Temple's inequality by Wick ordering in two dimensions

(a) A particle in two dimensions has H = −∇² + V with V = x⁴/5 + x²y²/5 + 4x² + y² (ħ²/2m = 1). E₀ is its lowest energy. Enclose E₀ from the mean and variance of H in a Gaussian.
(b) As in (a), with V = x⁴/5 + x²y² + 4x² + y².

Bounds are rounded outwards (lower ones down, upper ones up), and energy variances are rounded up. Gaps and percentages come from the rounded numbers as printed.

(a) The ground state is unchanged by every reversal of coordinates that keeps V; let E₁ be the next such level. With V₀ = 4x² + y²,
  V − V₀ = x⁴/5 + x²y²/5
V₀'s first such excited state is the one that grows as y² times its Gaussian, at 2 + 1 + 2 + 2 = 7, so E₁ ≥ 7 = ρ. If E₁ ≥ ρ, then (H − E₀)(H − ρ) ≥ 0, so a state of mean energy η < ρ and variance σ² gives Temple's bounds η − σ²/(ρ − η) ≤ E₀ ≤ η.

If a Gaussian φ² gives x the variance α, the Wick powers :x²: = x² − α, :x³: = x³ − 3αx and :x⁴: = x⁴ − 6αx² + 3α² are orthogonal, with ⟨(:xⁿ:)²⟩ = n!αⁿ. Mixed powers are their products. In them, the constant term of Hφ/φ is η and the rest gives σ².

Take φ = e^(−x² − y²/2), with variances (1/4, 1/2). Then
  Hφ/φ = x⁴/5 + x²y²/5 + 3
    = (1/5):x⁴: + (1/5):x²y²: + (2/5):x²: + (1/20):y²: + 49/16
  σ² = (1/5)²(3/32) + (1/5)²(1/16) + (2/5)²(1/8) + (1/20)²(1/2) ≤ 0.0275
with 73% of that from :x²:. So η = 49/16 and E₀ ≥ 49/16 − 0.0275/(7 − 49/16) = 76999/25200 > 3.05551.

Take φ = e^(−21x²/20 − 31y²/60), with variances (5/21, 15/31). Then
  Hφ/φ = x⁴/5 + x²y²/5 − 41x²/100 − 61y²/900 + 47/15
    = (1/5):x⁴: + (1/5):x²y²: − (597/21700):x²: − (127/6300):y²: + 46481/15190
  σ² = (1/5)²(5000/64827) + (1/5)²(2500/47089) + (597/21700)²(50/441) + (127/6300)²(450/961) ≤ 0.00549
with 56% of that from :x⁴:. So η = 46481/15190 and E₀ ≥ 46481/15190 − 0.00549/(7 − 46481/15190) > 3.05858.

So 3.05858 ≤ E₀ ≤ 3.05998, a gap of 0.046% of the zero-point energy. Numerically (uncertified) E₀ ≈ 3.059574. On the same scale the lower bounds 3.05551 and 3.05858 miss it by 0.13% and 0.032%, and the upper bounds 3.06250 and 3.05998 by 0.096% and 0.013%.

(b) With V₀ = 4x² + y²,
  V − V₀ = x⁴/5 + x²y²
V₀'s first such excited state is the one that grows as y² times its Gaussian, at 2 + 1 + 2 + 2 = 7, so E₁ ≥ 7 = ρ.

Take φ = e^(−x² − y²/2), with variances (1/4, 1/2). Then
  Hφ/φ = x⁴/5 + x²y² + 3
    = (1/5):x⁴: + :x²y²: + (4/5):x²: + (1/4):y²: + 253/80
  σ² = (1/5)²(3/32) + (1/16) + (4/5)²(1/8) + (1/4)²(1/2) ≤ 0.178
with 45% of that from :x²:. So η = 253/80 and E₀ ≥ 253/80 − 0.178/(7 − 253/80) > 3.1161.

Take φ = e^(−11x²/10 − 11y²/20), with variances (5/22, 5/11). Then
  Hφ/φ = x⁴/5 + x²y² − 21x²/25 − 21y²/100 + 33/10
    = (1/5):x⁴: + :x²y²: − (31/275):x²: + (19/1100):y²: + 3809/1210
  σ² = (1/5)²(1875/29282) + (625/14641) + (31/275)²(25/242) + (19/1100)²(50/121) ≤ 0.0467
with 91% of that from :x²y²:. So η = 3809/1210 and E₀ ≥ 3809/1210 − 0.0467/(7 − 3809/1210) > 3.1358.

So 3.1358 ≤ E₀ ≤ 3.1480, a gap of 0.39% of the zero-point energy. Numerically (uncertified) E₀ ≈ 3.14468. On the same scale the lower bounds 3.1161 and 3.1358 miss it by 0.91% and 0.28%, and the upper bounds 3.1625 and 3.1480 by 0.57% and 0.11%.